⁸Li in the p3/2–p1/2 shell model with a surface delta force, spin 2

⁸Li is modelled as one proton and three neutrons outside an inert ⁴He core, in the finite basis of the orbits 0p3/2 and 0p1/2 at ε = 0 and 3 MeV. They interact only through the surface delta force −4πA δ(Ω₁₂), with all radial integrals set to 1 and A = 1.5 MeV for pairs of isospin 0 and 1.2 MeV for isospin 1. Bound E, the lowest of the 9 levels with spin I = 2.

After allowing for any numerical error, bounds are rounded outwards (lower ones down, upper ones up). Gaps come from the printed numbers.

Diagonal elements of the interaction V, in MeV:
p3/2–p3/2, J = 0…3: −2.40, −1.80, −0.48, −1.80
p3/2–p1/2, J = 1, 2: −3.00, −1.80 (T = 0) and 0, −0.96 (T = 1)
p1/2–p1/2, J = 0, 1: −1.20, −1.50
Between J = 0 pairs in p3/2, p1/2, V ≈ [−2.40, −1.70; −1.70, −1.20].

Average over all determinants of protons (p3/2)¹, neutrons (p3/2)³. Pair counts times means of the unrounded V, isospin 0 then 1, are 1.875·(−1.8000) + 4.125·(−0.8000) for p3/2–p3/2. With Σε = 0, this centroid, taken without regard to spin, is −6.68.

H is the sum over 6 pairs of V + (ε₁ + ε₂)/3, whose lowest eigenvalues, with their (J, T), are at least −3.900 (1, 0), −3.133 (0, 1), −1.801 (3, 0) and −0.947 (2, 1). So E ≥ 6·(−3.900) ≥ −23.40. By Yang's bound one pair state holds at most 4·10/(2·12) = 5/3 pairs, so filling the multiplets gives E ≥ 5·(−3.900) + 1·(−3.133) ≥ −22.64.

Minimizing ⟨H⟩ over two-body density matrices that obey necessary conditions gives a lower bound. Coupled to good angular momentum, the matrix has 15 entries, with ⟨I²⟩ = 6 (which fixes the spin only on average) and ⟨T²⟩ ≥ 2. D, Q and G require ⟨O†O⟩ ≥ 0 for O = aa, a†a† and a†a, and T1 and T2 require ⟨O†O + OO†⟩ ≥ 0 for a†a†a† and a†a†a, in blocks labelled by the rank and isospin of O. Where a row's optimum clearly violates a block not yet imposed, one is named. The last row gives up isospin averaging, to fix exactly Z = 1 valence proton.
conditions | blocks, largest size | E ≥ | gap | violated eigenvalue | time
D | 6, 3 | −13.00 | 219% | G(1, 0): −0.28 | 10 ms
DQ | 12, 3 | −13.00 | 219% | G(1, 0): −0.28 | 20 ms
DG | 14, 4 | −10.43 | 89% | T1(1/2, 1/2): −0.11 | 30 ms
DQG | 20, 4 | −10.43 | 89% | T1(1/2, 1/2): −0.11 | 30 ms
+T1 | 27, 5 | −10.22 | 79% | T2(1/2, 1/2): −0.054 | 40 ms
+T2 | 36, 17 | −10.03 | 69% | – | 80 ms
+sharp Z | 40, 33 | −8.78 | 6.1% | – | 0.2 s
From above, diagonalization (15 states, 20 ms) gives −8.66. So −8.78 ≤ E ≤ −8.66 MeV, with the lower bound from the +sharp Z row, whose own certificate isn't printed. Gaps to that upper bound are shares of 1.98 MeV, the trial state's gain below the centroid.

In the trial state, the DQG certificate's squares make up its gap of 1.77 MeV (G 53%, D 47%). Of its 8 G blocks, this matters most. Listed, from unrounded values, are the lowest eigenvalue at the DQ optimum, the MeV lost if the block is dropped, its squares' value in the trial state, and the main transitions in its leading square.
block | eigenvalue | loss | value | transitions
(1, 0) | −0.28 | 1.6 | 0.94 | 73% p1/2→p3/2, 14% p1/2→p1/2, 8% p3/2→p1/2

The orbits' occupations (uncertified), and the number of pairs in the fullest J = 0 isotriplet:
optimum | p3/2 | p1/2 | pairs
DQ | 3.27 | 0.73 | 2.73
DQG | 3.74 | 0.26 | 1.37
+T1 | 3.58 | 0.42 | 0.80
+T2 | 3.52 | 0.48 | 0.94
diagonalization | 3.71 | 0.29 | 0.89

The lowest level of each of these spins, with the same H, has these two lower bounds and upper bound:
I | DQG | +T2, proton number fixed exactly | E ≤
0 | −12.07 | −8.33 | −5.38
1 | −11.67 | −9.14 | −8.33
2 | −10.43 | −8.78 | −8.66
3 | −8.49 | −7.12 | −7.10
4 | −4.77 | −3.49 | −3.47
These figures can't order I = 1 against I = 2. Above the I = 2 level, I = 3 lies at 1.54 to 1.68, I = 0 lies at 0.33 to 3.40 and I = 4 lies at 5.17 to 5.31 MeV.